Is there a bond in the 8kγ state of an electron and the charges 1 and 0.5?

An electron in ℝ³ has H = −½Δ − 1/r_A − 0.5/r_B in atomic units, with A and B fixed R apart. In ξ = (r_A+r_B)/R and η = (r_B−r_A)/R, the level that becomes 8k in the united atom, 8kγ, has axial angular momentum m = 4, no node in ξ and 3 nodes in η. With its energy E(R), does W = E + 0.5/R have a well, or dip under its limit at infinite R?

Bounds are rounded outwards (lower ones down, upper ones up), with the well's depth rounded down and distances after "good to" up. The percentage comes from the printed numbers.

5gγ, 6hγ, 7iγ and 8kγ never cross, so at large R they end at −1/50 (n = 5 on A), −1/72 (n = 6 on A), −1/98 (n = 7 on A) and −1/128 (n = 8 on A), 8kγ with parabolic numbers n₁ = 0, n₂ = 3. There W ≈ −1/128 − 18/R² + 144/R³ (uncertified), which attracts at long range through the n = 8 state's dipole in the field of charge 0.5.

With E = −2p²/R², 2r_Ar_B(H−E) is the sum of X = −∂(ξ²−1)∂ + 16/(ξ²−1) + p²(ξ²−1) − 1.5Rξ on ξ > 1 and Y = −∂(1−η²)∂ + 16/(1−η²) + p²(1−η²) − 0.5Rη on |η| < 1. X's lowest eigenvalue α and Y's fourth β grow with p and cancel at the level, so 8kγ lies above a trial energy exactly when α + β > 0 there. On Laguerre and Legendre series, X and Y are diagonal plus a sum of squares. Dropping the squares beyond a cut gives exact floors under α and β, and zeroing the coefficients beyond it gives ceilings.
An uncertified scan of the curve suggests three distances, and their energies the trial value W = −0.00967, where p² = 0.25R + 0.004835R²:
R = 80, p² ≈ 50.944: α ≥ −90.64 and β ≥ 90.85, so α + β ≥ 0.21.
R = 100, p² ≈ 73.350: α ≤ −107.98 and β ≤ 107.77, so α + β ≤ −0.21.
R = 120, p² ≈ 99.624: α ≥ −125 and β ≥ 128, so α + β ≥ 3.
So W is under −0.00967 at 100 but above it at 80 and 120, and has a minimum between. Shorter cuts at N Laguerre and L Legendre terms show how many that takes:
N | L | W(80) ≥ | W(100) ≤ | W(120) ≥ | well? | time
2 | 5 | −0.015663 | −0.008580 | −0.021994 | undecided | 5 ms
2 | 7 | −0.011004 | −0.009349 | −0.015585 | undecided | 5 ms
2 | 9 | −0.010439 | −0.009587 | −0.010715 | undecided | 6 ms
3 | 11 | −0.009664 | −0.009689 | −0.009512 | yes | 6 ms
3 | 13 | −0.009661 | −0.009691 | −0.009332 | yes | 6 ms
4 | 15 | −0.009638 | −0.009694 | −0.009315 | yes | 7 ms

Closer triples narrow it. W(92) is at least 4.3×10⁻⁷ under W(90) and 5.6×10⁻⁶ under W(94). W(91.2) is at least 9.8×10⁻⁹ under W(91) and 5.3×10⁻⁸ under W(91.4). So a minimum lies within 0.2 of 91.2, where W ≤ −0.009749.

Here are more enclosures along 8kγ. The kinetic energy T, and W's slope, which the virial theorem gives as −(W+T)/R from unrounded values, are uncertified.
R | E | W + 1/128 | T | slope
55 | [−0.01710, −0.01709] | [−0.00020, −0.00018] | 0.0150 | −0.00013
73 | [−0.01627, −0.01626] | [−0.00161, −0.00159] | 0.0124 | −4.1×10⁻⁵
92 | [−0.01519, −0.01518] | [−0.00195, −0.00193] | 0.00962 | 1×10⁻⁶
110 | [−0.01408, −0.01407] | [−0.00173, −0.00171] | 0.00736 | 2.0×10⁻⁵
150 | [−0.01202, −0.01201] | [−0.00088, −0.00086] | 0.00629 | 1.6×10⁻⁵
230 | [−0.01032, −0.01031] | [−0.00034, −0.00032] | 0.00747 | 2.9×10⁻⁶
300 | [−0.00968, −0.00967] | [−0.00021, −0.00019] | 0.00762 | 1.3×10⁻⁶

To cover the gaps between these points, note that the product RE falls as R grows, with slope −T. So a floor under E at R keeps W ≥ −0.0115 inwards as far as (RE + 0.5)/(−0.0115):
E(300) ≥ −0.00968 gives RW ≥ −2.404, good to 210.
E(210) ≥ −0.0106 gives RW ≥ −1.726, good to 151.
E(151) ≥ −0.012 gives RW ≥ −1.312, good to 115.
E(115) ≥ −0.0138 gives RW ≥ −1.087, good to 95.
E(95) ≥ −0.0151 gives RW ≥ −0.9345, good to 82.
E(82) ≥ −0.0158 gives RW ≥ −0.7956, good to 70.
E(70) ≥ −0.0165 gives RW ≥ −0.655, good to 57.
E(57) ≥ −0.0171 gives RW ≥ −0.4747, good to 42.
E(42) ≥ −0.0175 gives RW ≥ −0.235, good to 21.
E(21) ≥ −0.0177 gives RW ≥ 0.1283, good to 0.
That is 10 steps. W ≥ −0.0101 takes 22 steps (0.1 s). W ≥ −0.0098 takes 57 steps (0.3 s).

So the least W for R ≤ 300 is in [−0.0098, −0.009749], a gap of 2.6% of the depth 0.00193 that comes next. 8kγ is bound by at least 0.00193 hartree (0.052 eV) against −1/128. Multiplying both charges by t, at R/t, multiplies E by t² and the repulsion by t³, so it stays bound for t < 1 + 0.00193×91.2/0.5, which is at least 1.35.